Weighted clusters for the spin-1/2 XY model in a field on a bond-depleted checkerboard lattice, J = (1, 0.3, 1, 1), Δ = 0, h = 0.3

Spins 1/2 sit on an infinite checkerboard lattice with 1/6 of its bonds removed. Its 2D cell has eight sites (A1 to A8), and A5(1,−1) is A5 shifted by (1,−1) cells. Each cell's 20 bonds form four symmetry classes:
class 1, J₁ = 1: A1–A6, A1–A8, A2–A4, A2–A7, A3–A4, A3–A7, A5–A6, A5–A8 (making squares)
class 2, J₂ = 0.3: A1–A2, A3–A5(1,−1), A4–A6(1,0), A7–A8(0,−1) (making dimers)
class 3, J₃ = 1: A1–A5, A2–A3, A4–A7, A6–A8 (making dimers)
class 4, J₄ = 1: A1–A5(0,−1), A2–A3(−1,0), A4–A7(0,1), A6–A8(−1,0) (making dimers)
H = Σ J (SˣᵢSˣⱼ + SʸᵢSʸⱼ + Δ SᶻᵢSᶻⱼ) − h Σ Sᶻᵢ counts each bond once, with Δ = 0, h = 0.3 and ħ = 1. Bound the ground-state energy per site, e.

Bounds are rounded outwards (lower ones down, upper ones up). Gaps and percentages come from the printed numbers.

Let t₁, t₂, t₃, t₄ be the means of ⟨SˣSˣ + SʸSʸ⟩ over each class, z₁, z₂, z₃, z₄ those of ⟨SᶻSᶻ⟩ over each class and m that of ⟨Sᶻ⟩ over the sites. Then e = t₁ + 0.15 t₂ + 0.5 t₃ + 0.5 t₄ − 0.3 m. Let each bond take the field (3/43)|J| from each end. One bond splits by its total Sᶻ, with levels −0.5, 0.5, −3/43, 3/43 in classes 1, 3 and 4; −0.15, 0.15, −9/430, 9/430 in class 2. Term by term, e ≥ −2 × 0.5 − (1/2) × 0.15 = −1.0750.

Any state bounds e from above. These repeat a unit along the given cell vectors, perhaps with commuting or disjoint gates on top, so that interval arithmetic can evaluate them on the infinite lattice.
optimized unit | repeated by | e ≤
eight unentangled spins | (1,0) (0,1) | −0.3070
eight spins with 20 commuting gates exp(−iθSᶻSᶻ), one a bond, in local axes | (1,0) (0,1) | −0.3559
two 12-site clusters | (1,1) (1,−2) | −0.3470
one 16-site cluster joined by four 4-site gates | (1,1) (1,−1) | −0.3623

For Anderson's cluster bound, spread one cell's total couplings, 8 for t₁, 1.2 for t₂, 4 for t₃, 4 for t₄, 0 for z₁, 0 for z₂, 0 for z₃, 0 for z₄ and −2.4 for m, over the matching terms in a cluster, to make an operator W. Averaged over its symmetry copies, ⟨W⟩ = 8e in the ground state, so e ≥ λ/8 for its lowest eigenvalue λ. The weights can be tuned, and other terms added with weights that cancel over equivalent places, since neither changes that average. These are five of 38 clusters tried with tuned weights, each the best trade-off of bound and simplicity in its size range, except IV, picked as a weaker contrast:
I, A1 with its five neighbours and one further site: A1, A6, A8, A5, A2, A5(0,−1), A3(−1,0)
II, a triangle with five of its seven neighbours and one further site: A1, A5, A8, A6, A7(0,1), A3(−1,1), A1(0,1), A2(0,1), A5(0,−1)
III, a class-4 bond with its eight neighbours and two further sites: A1, A5(0,−1), A6, A8(0,−1), A8, A6(0,−1), A5, A1(0,−1), A2, A3(−1,0), A7, A4(−1,0)
IV, a square with eight of its twelve neighbours: A1, A2, A3(−1,0), A5(0,−1), A6, A7, A4(−1,0), A8(0,−1), A4, A8, A6(0,−1), A7(−1,0)
V, a class-4 bond with its eight neighbours and four further sites: A1, A5(0,−1), A6, A8(0,−1), A8, A6(0,−1), A5, A1(0,−1), A2, A3(−1,0), A7, A4(−1,0), A4, A7(−1,0)

The table has certified lower bounds on e, with the number of free weights in brackets. The gap is from a row's best bound to the best trial state's energy, relative to that energy's magnitude, 0.3623.
cluster | sites | bonds by class | equal weights | tuned weights | added pair terms | added three-site terms | gap | seconds
I | 7 | 4+2+2+2 | −0.4601 | −0.4198 (18) | −0.4150 (22) | −0.4141 (46) | 14% | 0.5
II | 9 | 5+3+2+3 | −0.4915 | −0.4124 (26) | −0.4048 (46) | −0.4023 (158) | 11% | 10
III | 12 | 10+4+4+2 | −0.4816 | −0.4027 (19) | −0.3989 (35) | −0.3970 (135) | 9.6% | 52
IV | 12 | 8+4+4+2 | −0.5064 | −0.5063 (6) | −0.5045 (10) | −0.5045 (18) | 39% | 4
V | 14 | 12+4+6+2 | −0.4637 | −0.4026 (24) | −0.3966 (60) | not run | 9.5% | 79
On V, tuned weights close 60% of the gap from −0.4637 and added pair terms 5.9%. The 9 sites of II beat the 12 of IV by 0.1022.

Number the sites of IV from 1 to 12. Each row's terms share its weight evenly.
for | terms | weight
t₁ | 1–5, 2–6, 3–7, 4–8 | 4.01
t₁ | 1–10, 2–9, 3–12, 4–11 | 3.99
t₂ | 1–2, 3–4 | 0.67
t₂ | 5–7, 6–8 | 0.53
t₃ | 5–10, 6–9, 7–12, 8–11 | 4
t₄ | 1–4, 2–3 | 4
z₁ | 1–5, 2–6, 3–7, 4–8 | 0
z₁ | 1–10, 2–9, 3–12, 4–11 | 0
z₂ | 1–2, 3–4 | −0.03
z₂ | 5–7, 6–8 | 0.03
z₃ | 5–10, 6–9, 7–12, 8–11 | 0
z₄ | 1–4, 2–3 | 0
m | 1, 2, 3, 4 | −0.8
m | 5, 6, 7, 8 | −0.8
m | 9, 10, 11, 12 | −0.8
For total Sᶻ = −2, −1, 0, 1, 2, W's lowest levels are −3.0701, −3.5695, −4.0499, −3.9695, −3.8701, and no other sector goes below the least of them. With these rounded weights, interval Cholesky factorization proves W ≥ −4.0500, so e ≥ −0.5063.

That optimum still tells apart operators that the lattice makes equivalent. Added terms equalize the set below, the best of up to four tried, using one of the four further free weights.
added terms | mean beforehand | weight
SˣSˣ + SʸSʸ on 1–3, 2–4 | 0.081 | 0.4
SˣSˣ + SʸSʸ on 9–10, 11–12 | 0.000 | −0.4
The 15 earlier weights are now 4, 4, 0.8, 0.4, 4, 4, 0, 0, −0.1, 0.1, 0, 0, −0.8, −0.8, −0.8. With this rounding, W ≥ −4.0367, so e ≥ −0.5046, a gain of 0.0017. The table's −0.5045 comes from a separate certificate, with all ten free weights tuned to seven decimals.

The best lower bound is the table's entry for V with added pair terms, whose certificate isn't printed. So −0.3966 ≤ e ≤ −0.3623, which is 0.0553 to 0.0896 below the unentangled state's −0.3070. Diagonalizing 16 sites with periods (1,1) (1,−1) gives an uncertified −0.3828.
uncertified mean | optimum of cluster V | best trial state | difference × coefficient in e
t₁ | −0.0677 | −0.0391 | 0.0286
t₂ | −0.1621 | −0.1902 | −0.0042
t₃ | −0.2072 | −0.2391 | −0.0160
t₄ | −0.3614 | −0.2983 | 0.0316
z₁ | −0.0190 | −0.0062 | 0.0000
z₂ | −0.0136 | 0.0005 | 0.0000
z₃ | −0.0517 | −0.0461 | 0.0000
z₄ | −0.1237 | −0.0720 | 0.0000
m | 0.0675 | 0.0867 | −0.0058
The last column adds up to 0.0342, which differs from cluster V's gap of 0.0343 owing to rounding.

Retuning cluster III, without added terms, at other values of h gives these bounds, beside some of its uncertified means:
h | e ≥ | m
0.1 | −0.3943 | 0.02
0.5 | −0.4239 | 0.14
0.7 | −0.4559 | 0.18
1.1 | −0.5586 | 0.32
Used as a trial state at another h, the original ground state has energy e + (−m)(h − 0.3), which can't be below that row's bound. Since e ≤ −0.3623, h = 0.7 gives m ≤ (−0.4559 + 0.3623)/(−0.4) ≤ 0.234 and h = 0.1 gives m ≥ (−0.3943 + 0.3623)/0.2 ≥ −0.160.